Sharing out the kinetic energy in H₇⁶⁺ as a piece of the simple cubic lattice

Nuclei 1–7, each of charge 1, are fixed at (0,1,0), (0,1,1), (1,0,2), (1,1,1), (1,1,2), (1,2,1) and (2,2,1), in units of 1.5. An electron in ℝ³, at distances r₁, …, r₇ from them, has H = −½Δ − 1/r₁ − … − 1/r₇ in atomic units. How well do fragments of fewer than 7 nuclei bound its ground energy E from below?

Bounds are rounded outwards (lower ones down, upper ones up). Gaps, and the percentages of them closed, come from the printed bounds.

The point group C₃ makes the sites within {1,3,7} and {2,5,6} equivalent. The distances are
site | to 1 | to 2 | to 3 | to 4 | to 5 | to 6 | to 7
1 | 0 | 1.5 | 3.67 | 2.12 | 3.35 | 2.60 | 3.67
2 | 1.5 | 0 | 2.60 | 1.5 | 2.12 | 2.12 | 3.35
4 | 2.12 | 1.5 | 2.12 | 0 | 1.5 | 1.5 | 2.12

If H is an average of Hamiltonians with charges on fewer sites, E is at least the average of their ground energies, since H's ground state is a trial state for each of these fragments. If each fragment's weight is shared among its images under C₃, it's enough to match the total charges 3 on {1,3,7}, 3 on {2,5,6} and 1 on {4}. Single atoms do best with charge 7 each and the weights 3/7, 3/7 and 1/7, which gives E ≥ −24.5. For more sites, a search with linear programs picks weights, and charges in steps of 0.5. Beyond pairs it skips some sets of sites, favouring the most spread out. Pairs are certified in spheroidal coordinates, larger fragments by Birman–Schwinger.

With nearest-neighbour pairs:
−½Δ − 4/r₁ − 3/r₂ (sites 1.5 apart) ≥ −10.03, weight 3/4
−½Δ − 3/r₂ − 4/r₄ (sites 1.5 apart) ≥ −10.03, weight 1/4
The charges add up: (3/4)(4) = 3 on {1,3,7}; (3/4)(3) + (1/4)(3) = 3 on {2,5,6}; (1/4)(4) = 1 on {4}. So E ≥ −(3/4)(10.03) − (1/4)(10.03) ≥ −10.03.

With all pairs:
−½Δ − 3.5/r₁ − 3.5/r₄ (sites 2.12 apart) ≥ −7.83, weight 2/7
−½Δ − 3.5/r₁ − 3.5/r₅ (sites 3.35 apart) ≥ −7.18, weight 4/7
−½Δ − 3.5/r₂ − 3.5/r₅ (sites 2.12 apart) ≥ −7.83, weight 1/7
The charges add up: (2/7)(3.5) + (4/7)(3.5) = 3 on {1,3,7}; (4/7)(3.5) + (1/7)(7) = 3 on {2,5,6}; (2/7)(3.5) = 1 on {4}. So E ≥ −(2/7)(7.83) − (4/7)(7.18) − (1/7)(7.83) ≥ −7.46.

With triples:
−½Δ − 2/r₁ − 2/r₃ − 2/r₄ (sites 3.67, 2.12, 2.12 apart) ≥ −3.98, weight 1/12
−½Δ − 2.5/r₁ − 2.5/r₃ − 2.5/r₄ ≥ −5.55, weight 1/3
−½Δ − 2/r₁ − 2/r₃ − 2/r₆ (sites 3.67, 2.60, 3.35 apart) ≥ −3.47, weight 1/4
−½Δ − 2.5/r₂ − 2.5/r₅ − 2.5/r₆ (sites 2.12, 2.12, 2.12 apart) ≥ −5.78, weight 1/3
The charges add up: (1/12)(4) + (1/3)(5) + (1/4)(4) = 3 on {1,3,7}; (1/4)(2) + (1/3)(7.5) = 3 on {2,5,6}; (1/12)(2) + (1/3)(2.5) = 1 on {4}. So E ≥ −(1/12)(3.98) − (1/3)(5.55) − (1/4)(3.47) − (1/3)(5.78) ≥ −4.98.

With quadruples:
−½Δ − 1.5/r₁ − 1.5/r₂ − 2/r₃ − 2/r₆ (sites 1.5, 3.67, 2.60, 2.60, 2.12, 3.35 apart) ≥ −4.13, weight 1/23
−½Δ − 1/r₁ − 1.5/r₂ − 1.5/r₅ − 1.5/r₇ (sites 1.5, 3.35, 3.67, 2.12, 3.35, 2.60 apart) ≥ −3.05, weight 5/69
−½Δ − 2/r₁ − 2/r₃ − 1.5/r₄ − 1.5/r₆ (sites 3.67, 2.12, 2.60, 2.12, 3.35, 1.5 apart) ≥ −4.18, weight 2/3
−½Δ − 2.5/r₂ − 2.5/r₅ − 2.5/r₆ (sites 2.12, 2.12, 2.12 apart) ≥ −5.78, weight 5/23
The charges add up: (1/23)(3.5) + (5/69)(2.5) + (2/3)(4) = 3 on {1,3,7}; (1/23)(3.5) + (5/69)(3) + (2/3)(1.5) + (5/23)(7.5) = 3 on {2,5,6}; (2/3)(1.5) = 1 on {4}. So E ≥ −(1/23)(4.13) − (5/69)(3.05) − (2/3)(4.18) − (5/23)(5.78) ≥ −4.45.

All 7 nuclei together, with 11 Sturmian shells each, give −3.9584 ≤ E ≤ −3.9517 in 1.9 s. Gaps are measured from −3.9517.
fragments | site sets tried | lower | gap/(−E) | previous gap closed | added time
atoms | 3 | −24.5 | 520% | – | –
nearest-neighbour pairs | 2 | −10.03 | 154% | 70% | 0.2 s
all pairs | 7 | −7.46 | 89% | 42% | 0.2 s
triples | 9 | −4.98 | 26% | 71% | 10 s
quadruples | 7 | −4.45 | 13% | 52% | 14 s

By weight, the chosen pairs are 2.82 apart, against 2.41 over all 21 pairs. Searching again without one pair and its equivalents takes −7.46 to −7.62 for {1,5}, −7.61 for {1,4} and −7.50 for {2,5}. The pair bound lets each fragment choose its own state, with these uncertified moments:
state | ⟨−½Δ⟩ | ⟨1/r⟩ at 1,3,7 | ⟨1/r⟩ at 2,5,6 | ⟨1/r⟩ at 4
{1,4}, charges 3.5, 3.5 | 5.89 | 1.96 | – | 1.96
{1,5}, charges 3.5, 3.5 | 6.11 | 1.90 | 1.90 | –
{2,5}, charges 3.5, 3.5 | 5.89 | – | 1.96 | –
all 7 | 0.86 | 0.475 | 0.751 | 1.14
On average they pay 6.02 of kinetic energy for 13.5 of attraction, where the real state pays 0.86 for 4.8.

The nuclei repel by at least 9.694, so the −10.03 from nearest-neighbour pairs, unlike the atoms' bound, puts this geometry above −0.5, the energy of hydrogen and 6 distant bare nuclei.